Boundary terms in a cluster bound for the attractive Hubbard model on the two-leg ladder at n = 1

Spin-½ electrons move on an infinite one-dimensional lattice with sites A and B in each cell. Each cell's bonds, with the far end's cell offset in brackets, are of two types:
  α (legs): A–A(1), B–B(1), with t = 1
  β (rungs): A–B, with t = 1.5
Each site has three bonds.

  H = −Σ_bonds t T_ij + Σ_sites (U/2) q_i²,

with T_ij = Σ_σ (c†_iσ c_jσ + h.c.) and q_i = n_i − 1. Here U = −2. There is n = 1 electron per site, and e is the ground-state energy per site.

Take the cluster A0 B0 A1 B1 A2 B2, with sites numbered 1 to 6 in that order. Sites are named by position, so B1 is site B of cell 1. Which equalities between the means of equivalent operators raise its lower bound on e most, starting from equal weights?

Bounds are rounded outwards (lower ones down, upper ones up). Gaps and percentages come from the printed numbers.

Averaging a ground state over the lattice's symmetries keeps its energy and gives equivalent terms equal means. All sites are equivalent. So if a cluster operator h has the same total coefficient, for each type of term, as one cell of H, then 2e = ⟨h⟩, which is at least the lowest level λ of h over all sectors of particle number and Sᶻ. Particle–hole symmetry makes a chemical potential unnecessary. A cluster's means refer to the lowest state of h, or to a mixture if there are several. The cluster has the bonds α 13 24 35 46, β 12 34 56. Equal weights give
  h = −0.5(T_12 + T_13 + T_24 + T_34 + T_35 + T_46 + T_56) − (1/3)(q_1² + q_2² + q_3² + q_4² + q_5² + q_6²),
and e ≥ −2.4699. The largest sector has 400 states. Some of the means that should agree are (uncertified)
  T_12 0.988, T_34 0.068.

Upper bounds come from trial states. Uncorrelated sites, filled at random so as to minimize just the on-site terms, have energy −1. A BCS state (on-site pair amplitudes up to 0.21) gives e ≤ −2.1731. Matrix-product states of bond dimension 16, 40 and 100 give e ≤ −2.1738, −2.2033 and −2.2110. A gap is the distance from a lower bound to −2.2110, relative to the energy −1 + 2.2110 = 1.2110 gained over the uncorrelated sites.

If operators F and G are equivalent in the lattice, a multiple of F − G may be added to h, and the best one forces ⟨F⟩ = ⟨G⟩. Below, operators are averaged over the permutations generated by (1 2)(3 4)(5 6) and (1 5)(2 6). We write S_i for the spin at i, Y_ij = Σ_σ (c†_iσ c_jσ + h.c.)(n_i,−σ − n_j,−σ)², S_ij = ½ c†_i σ c_j + h.c. (σ being the Pauli matrices) and R_kij = c†_k↑ c†_k↓ (c_i↓ c_j↑ + c_j↓ c_i↑) + h.c. For the five types of operator whose means disagree most, among simple ones on up to three orbitals, imposing just the most violated relation gives
  T_12 − T_34, with mean 0.920: e ≥ −2.4046;
  Y_12 − Y_34, with mean 0.607: e ≥ −2.4142;
  q_3² T_12 − q_1² T_34, with mean 0.551: e ≥ −2.4240;
  R_123 − R_314, with mean 0.376: e ≥ −2.4202;
  q_3 T_14 − q_1 T_23, with mean 0.376: e ≥ −2.4272.
Each step below makes such trials and keeps the best, reoptimizing all coefficients. An arrow is a translation, and ~ another symmetry.
step | F | G | their sites | ⟨F⟩, ⟨G⟩ before | both after | lower bound | its rise as a share of the starting gap
1 | T_12 | T_34 | A0 B0 → A1 B1 | 0.988, 0.068 | 0.679 | −2.4046 | 25%
2 | q_1² | q_3² | A0 → A1 | 0.663, 0.586 | 0.616 | −2.3914 | 5.1%
3 | R_314 | R_123 | A1 A0 B1 ~ A0 B0 A1 | 0.207, 0.191 | 0.205 | −2.3911 | 0.1%
4 | S_3·S_14 | S_1·S_23 | A1 A0 B1 ~ A0 B0 A1 | −0.156, −0.162 | −0.157 | −2.3906 | 0.2%
5 | q_1 T_23 | q_3 T_14 | A0 B0 A1 ~ A1 A0 B1 | −0.188, −0.207 | −0.204 | −2.3904 | 0.1%

Steps 3, 4 and 5 bring in operators that h did not contain. Rounded to three decimals, the final certificate adds to h
  0.35(T_12 − T_34) + 0.816(q_1² − q_3²) + 0.101(R_314 − R_123) + 0.343(S_3·S_14 − S_1·S_23) + 0.05(q_1 T_23 − q_3 T_14).
With 0, 1, 2, … electrons the lowest levels are about −2.00, −2.86, −4.04, −4.25, −4.53, −4.58, −4.781, −4.58, −4.53, −4.25, −4.04, −2.86, −2.00. The proved minimum gives e ≥ −4.7807/2 ≥ −2.3904.

Optimizing the weights of H's terms imposes 2 relations and gives −2.3914. Whole families, with P_ij = c†_i↑ c†_i↓ c_j↓ c_j↑ + h.c. and X_ij = Σ_σ (c†_iσ c_jσ + h.c.)(n_i,−σ − ½), add to that:
family | more relations | lower bound | share of that gap closed
+ R_kij | 1 | −2.3911 | 0.2%
+ q_k² T_ij | 2 | −2.3911 | 0.2%
+ S_k·S_ij | 1 | −2.3911 | 0.2%
+ X_ij | 1 | −2.3911 | 0.2%
+ q_k T_ij | 1 | −2.3913 | 0.1%
+ S_i·S_j | 1 | −2.3913 | 0.1%
+ Y_ij | 1 | −2.3913 | 0.1%
+ q_k² S_i·S_j | 3 | −2.3913 | 0.1%
+ the families on up to two orbitals together | 6 | −2.3904 | 0.6%
+ the families on up to three orbitals together | 14 | −2.3904 | 0.6%
The single families' largest mismatches at the optimized weights are R_314 0.207 against R_123 0.191; q_1² T_34 0.462 against q_3² T_12 0.455; S_3·S_14 −0.156 against S_1·S_23 −0.161; X_32 −0.045 against X_14 −0.056; q_1 T_23 −0.191 against q_3 T_14 −0.207; S_3·S_4 −0.038 against S_1·S_2 −0.042; Y_12 0.434 against Y_34 0.420; q_1² S_3·S_4 −0.030 against q_3² S_1·S_2 −0.032.
The families q_i² q_j², q_i q_j and P_ij, with three relations in all, gain next to nothing alone and have no row. The last row took 0.3 s from a warm start, and the five chosen relations reach 100% of its gain over their starting point.

The gap 0.1794 of the best bound splits among the terms of H by the difference of their uncertified means:
term | coefficient per site | mean in the bound | in the best trial state | part of the gap
q_i² | −1 | 0.613 | 0.637 | −0.024
T_ij on α bonds | −1 | 1.258 | 0.750 | 0.508
T_ij on β bonds | −0.75 | 0.693 | 1.099 | −0.305

Result: −2.3904 ≤ e ≤ −2.2110, a gap of 15%. The lower bound comes from step 5, as worked above. The best mean-field energy found, −2.1731, is too high by 0.0379 to 0.2173.